Choosing moments to bound the energy of a seven-site cluster with 13 bonds in the attractive Hubbard model

The seven sites have one orbital each, and the 13 bonds are 1–2–…–7, 1–3, 1–4, 1–6, 2–5, 2–6, 3–6 and 3–7. The Hamiltonian is H = −t Σ hᵢⱼ + U Σ nᵢ↑nᵢ↓, where hᵢⱼ = Σσ (c†ᵢσ cⱼσ + h.c.) hops along a bond. Here t = 1 and U = −2, so energies are in units of t.

E₀ is the lowest energy of this finite lattice model with seven electrons. Which of 10 families of constraints raise a lower bound on it most?

Bounds are rounded outwards (lower ones down, upper ones up), and in the table of candidates, shares between 1.5% and 2% are rounded down. Unless stated otherwise, gaps and percentages come from the printed numbers.

The one-electron levels are −3.946, −0.748, −0.414, 0, 1, 1.694 and 2.414, so seven free electrons leave an open shell, with one in the orbital at 0, at a total of −10.22. With the interaction, the best determinant found gives E₀ ≤ −13.9117, and a Lanczos vector of spin 1/2 over 1225 determinants gives E₀ ≤ −14.1718. Their difference, 0.2601, serves as the correlation energy.

A ground state chosen with total Sᶻ = ½ makes the matrix ⟨A†B⟩ positive semidefinite for A, B in any list of operators, and has ⟨A†(Σnᵢ − 7)⟩ = ⟨A†(Sᶻ − ½)⟩ = 0, so the least ⟨H⟩ under these conditions is a lower bound. The first list has 1, cᵢσ, nᵢ, nᵢ↑nᵢ↓, cᵢ↑cᵢ↓, the spins Sᵢ and their adjoints. Averaging over the symmetry (1↔2, 3↔6, 4↔5) leaves 159 unknown moments, and the bound is −16.2165, which up to rounding is the free value plus U for three pairs. No state has the optimal moments found. They make site 3 empty, single and double with probabilities p₀ = 0.602, p₁ = 0.000 and p₂ = 0.398, for which Cauchy–Schwarz limits √(⟨h₁₃⟩² + ⟨h₂₃⟩² + ⟨h₃₄⟩² + ⟨h₃₆⟩² + ⟨h₃₇⟩²) to √(8p₁)(√p₀ + √p₂) = 0.00, yet they have √(1.137² + 0.137² + 0.808² + 0.591² + 1.073²) = 1.86.

At site 4 the equations of motion are
  [c₄↑, H] = −c₁↑ − c₃↑ − c₅↑ − 2n₄↓c₄↑,
  [n₄↓c₄↑, H] = −2n₄↓c₄↑ − (n₄↓c₁↑ − S⁻₄c₁↓ + c†₁↓c₄↑c₄↓) − (n₄↓c₃↑ − S⁻₄c₃↓ + c†₃↓c₄↑c₄↓) − (n₄↓c₅↑ − S⁻₄c₅↓ + c†₅↓c₄↑c₄↓).
They suggest some of these 10 candidates, each taken together with adjoints, spin-rotated images and i ↔ j:
- Hubbard operators: nᵢ↓cᵢ↑ on the 7 sites
- bond hops: c†ᵢσ cⱼσ′ on the 13 bonds
- bond pairs: cᵢσ cⱼσ′ on the 13 bonds
- spin-dressed electrons: Sᶻᵢcⱼ↑ + S⁻ᵢcⱼ↓ on the 13 bonds
- charge-dressed electrons: nᵢcⱼ↑ on the 13 bonds
- pair-dressed holes: c†ⱼ↓cᵢ↑cᵢ↓ on the 13 bonds
- electron triples: cᵢ↑cᵢ↓cⱼ↑ on the 13 bonds
- exchange operators: Sᵢ·Sⱼ on the 13 bonds
- distant pair dressings: c†ₖ↓cᵢ↑cᵢ↓ on the 8 pairs i, k two bonds apart
- two-site density matrices: ρ ⪰ 0 on the 13 bonds

Each round tries every candidate left. The table gives the share of the remaining gap that it closes, and the best is kept. A row ends when its family is kept, and too large means over 3500 moments. Nothing tried in round 6 reaches 2%, so we stop there. Figures for sets whose bounds aren't printed use unrounded values.

candidate | round 1 | round 2 | round 3 | round 4 | round 5 | round 6
Hubbard operators | 81%
bond hops | 74% | 14% | 28% | 9% | 20% | too large
bond pairs | 0% | 0% | 1% | 0.4% | 0% | 0%
spin-dressed electrons | 47% | 19% | 31% | 34% | 39%
charge-dressed electrons | 0% | 33%
pair-dressed holes | 0% | 26% | 57%
electron triples | 0% | 0% | 1% | 2% | 3% | 1.7%
exchange operators | 0% | 0% | <0.1% | 0% | 0% | 0.2%
distant pair dressings | 0% | 28% | 38% | 34%
two-site density matrices | 30% | 1% | 1.9% | 1% | 0.5% | 0.1%

round | added | moments | largest block | seconds for the kept set | E₀ ≥ | gap/correlation energy
1 | Hubbard operators | 225 | 11 | 0.07 | −14.5646 | 151%
2 | charge-dressed electrons | 692 | 21 | 0.5 | −14.4348 | 101%
3 | pair-dressed holes | 1431 | 34 | 1.9 | −14.2847 | 43%
4 | distant pair dressings | 2011 | 42 | 4.6 | −14.2464 | 29%
5 | spin-dressed electrons | 3347 | 55 | 17 | −14.2176 | 18%

The charge-dressed electrons work together with the Hubbard operators: they raise the bound by under 0.001 in round 1, but by 0.1298 in round 2. Once the Hubbard operators are in, the gain from bond hops falls from 1.504 to 0.056. Leaving one family out of the final set multiplies its gap by 15 (Hubbard operators), 2.5 (charge-dressed electrons), 2.4 (pair-dressed holes), 1.63 (distant pair dressings) and 1.63 (spin-dressed electrons).

Here are some uncertified moments of the optima found, beside the symmetry-averaged trial state's. Spin correlations are left out where the energy needn't fix them yet.

moment | round 1 | round 2 | round 5 | trial state
⟨n₁⟩ | 0.809 | 0.789 | 0.764 | 0.748
⟨n₃⟩ | 0.755 | 0.754 | 0.731 | 0.722
⟨n₄⟩ | 1.315 | 1.342 | 1.395 | 1.418
⟨n₇⟩ | 1.241 | 1.230 | 1.221 | 1.222
⟨n₁↑n₁↓⟩ | 0.263 | 0.234 | 0.191 | 0.173
⟨n₃↑n₃↓⟩ | 0.218 | 0.205 | 0.175 | 0.166
⟨n₄↑n₄↓⟩ | 0.505 | 0.517 | 0.527 | 0.532
⟨n₇↑n₇↓⟩ | 0.464 | 0.455 | 0.423 | 0.412
⟨h₁₂⟩ | 0.718 | 0.697 | 0.651 | 0.641
⟨h₁₃⟩ | 0.971 | 0.988 | 1.033 | 1.051
⟨h₁₄⟩ | 0.824 | 0.847 | 0.936 | 0.967
⟨h₁₆⟩ | 0.341 | 0.322 | 0.284 | 0.273
⟨h₃₄⟩ | 0.698 | 0.706 | 0.758 | 0.775
⟨S₁·S₂⟩ | – | – | −0.028 | −0.025
⟨S₁·S₃⟩ | – | – | −0.075 | −0.078
⟨S₁·S₄⟩ | – | – | −0.057 | −0.061
⟨S₁·S₆⟩ | – | – | −0.005 | −0.005

The mean occupations per one-electron orbital, each rounded on its own, are:

level | round 1 | round 2 | round 5 | trial state
−3.946 | 1.993 | 1.989 | 1.981 | 1.978
−0.748 | 1.935 | 1.938 | 1.943 | 1.955
−0.414 | 1.674 | 1.722 | 1.880 | 1.935
0.000 | 1.171 | 1.140 | 1.046 | 1.013
1.000 | 0.141 | 0.114 | 0.057 | 0.032
1.694 | 0.053 | 0.053 | 0.047 | 0.042
2.414 | 0.034 | 0.044 | 0.045 | 0.044

With the multipliers checked in interval arithmetic, the families kept give −14.2176 ≤ E₀ ≤ −14.1718. For other values of U, here is the bracket with the first list and Hubbard operators, and the share of it that one more family closes.

U | −8 | 1 | 2 | 4 | 8 | 16
E₀ ≤ | −29.268 | −8.536 | −7.077 | −4.876 | −2.854 | −1.580
E₀ ≥ | −30.721 | −8.677 | −7.565 | −6.089 | −4.355 | −2.669
bond hops | 3% | 25% | 21% | 13% | 12% | 14%
bond pairs | 0% | 0% | 0% | 0% | 0% | 0.2%
spin-dressed electrons | 10% | 60% | 63% | 63% | 69% | 80%
charge-dressed electrons | 27% | 37% | 23% | 12% | 11% | 10%
pair-dressed holes | 20% | 20% | 12% | 6% | 4% | 4%
electron triples | 0% | 0% | 0% | 0% | 0% | 0%
exchange operators | 0% | 0% | 0% | 0% | 0% | 0%
distant pair dressings | 20% | 16% | 7% | 3% | 1% | 0.2%
two-site density matrices | 7% | 2% | 1% | 4% | 8% | 13%